Entropy of the six-colouring problem on the square lattice with axial second neighbours

The infinite square lattice with axial second neighbours has a site at each integer (x,y). Bonds join sites that differ by (1,0), (0,1) or (2,0). Each site has one of the colours a, b, c, d, e, f, and δᵢⱼ is 1 for equal colours and 0 otherwise. The Boltzmann weight has a factor (1 − δᵢⱼ) for each bond. Z sums these weights on a box of N sites with free boundaries. Bound p = lim (ln Z)/N, the entropy per site.

Bounds are rounded outwards (lower ones down, upper ones up). Gaps and percentages come from the printed numbers, unless stated otherwise.

Label sublattices by x + y mod 3, and give the states a, b, c, d, e, f independent probabilities (1/2, 0, 0, 0, 1/2, 0) on sublattice 0; (0, 0, 1/2, 1/2, 0, 0) on sublattice 1; (0, 1/2, 0, 0, 0, 1/2) on sublattice 2, which breaks no exclusion. No state has an entropy above p, so p ≥ 0.6931.

Order the sites by y, then x, and write the weight as a product of one factor W per site, which depends on that site and on a few earlier ones, its shield. Summing over the last site turns its W into a number R(shield), and so on backwards, so each site multiplies Z by between min R and max R. Moving a positive factor from some sites in one W to their translates in another leaves p unchanged, and can make R more even. Site 0 is the origin, and its shield is the first k of 1, 2, … = (−1,0), (−2,0), (0,−1), (2,−1), (1,−1), (3,−1), (4,−1), (5,−1), (−3,0), (6,−1). Shield states are listed up to permuting the colours. States that break an exclusion within the shield cannot occur, and are left out.

With nothing moved, only the sites that interact with site 0 matter.
With the exclusion already obeyed on 1–2, W = (1 − δ₀₁)(1 − δ₀₂)(1 − δ₀₃), so R(aba) = R(abb) = 4, R(abc) = 3.
Hence 3 ≤ e^p ≤ 4, and 1.098 ≤ p ≤ 1.387.

At k = 5, move factors from 1,3 to 0,5; 1,5 to 0,4 and 2,3 to 0,4.
With the exclusion already obeyed on 1–2, 3–4, 3–5 and 4–5, W = (1 − δ₀₁)(1 − δ₀₂)(1 − δ₀₃) · (9/7)^(δ₀₄ + δ₀₅ − δ₁₃ − δ₂₃) · (12/13)^(δ₀₄ − δ₁₅), so R(ababc) = R(abbac) = 10/3, R(abacb) = 127/39, R(abacd) = R(abbcd) = 407/117, R(abbca) = 1 + 3×91/108 = 127/36, R(abcab) = 3, R(abcad) = R(abcbd) = 23/7, R(abcba) = 13/4, R(abcda) = 145/42, R(abcdb) = 290/91, R(abcde) = 316/91.
Hence 3 ≤ e^p ≤ 127/36, and 1.098 ≤ p ≤ 1.261.

At k = 6, move factors from 1,3 to 0,5; 1,5 to 0,4; 2,3 to 0,4 and 2,5 to 0,6.
With the exclusion already obeyed on 1–2, 3–4, 3–5, 4–5, 4–6 and 5–6, W = (1 − δ₀₁)(1 − δ₀₂)(1 − δ₀₃) · (17/13)^(δ₀₄ + δ₀₅ − δ₁₃ − δ₂₃) · (19/21)^(δ₀₄ + δ₀₆ − δ₁₅ − δ₂₅). The 34 sums run from R(abcabd) = 1 + 2×21/19 = 61/19 to R(abacba) = 1 + 3×273/323 = 1142/323.
Hence 61/19 ≤ e^p ≤ 1142/323, and 1.166 ≤ p ≤ 1.263.

Next, arbitrary moved factors are optimized for each side separately, the lower one by a local search. The upper bound is then the Markov entropy decomposition, which replaces the entropy per site by that of a site given its shield. Gaps are relative to Δ ≈ 1.22, the midpoint of the best bounds.
k | shield states | p ≥ | p ≤ | gap/Δ | time
3 | 3 | 1.098 | 1.387 | 24% | 0.06 s
4 | 7 | 1.098 | 1.387 | 24% | 0.06 s
5 | 13 | 1.098 | 1.247 | 12% | 0.07 s
6 | 34 | 1.194 | 1.247 | 4.3% | 0.08 s
7 | 106 | 1.205 | 1.247 | 3.4% | 0.1 s
8 | 370 | 1.206 | 1.233 | 2.2% | 0.1 s
9 | 1,378 | 1.211 | 1.228 | 1.4% | 0.5 s
10 | 5,314 | 1.211 | 1.225 | 1.1% | 4 s

Adding (3,−1) at k = 6 divides the gap by 2.8, while adding (2,−1) at k = 4 doesn't change it to the digits shown. The Bethe approximation, 1.2448, lies 1.6% of Δ above the best upper bound. At k = 8, the upper bound is 1.387 with nothing moved, no better with one-site factors, 1.239 with pairs, still 1.239 with triples and 1.233 with four-site factors, as with all factors. Leaving one site that doesn't interact with site 0 out of the k = 8 shield raises the unrounded upper bound by these shares of Δ: (2,−1) 8.2%, (1,−1) 13%, (3,−1) 1.1%, (4,−1) 0.66%, (5,−1) 1.1%.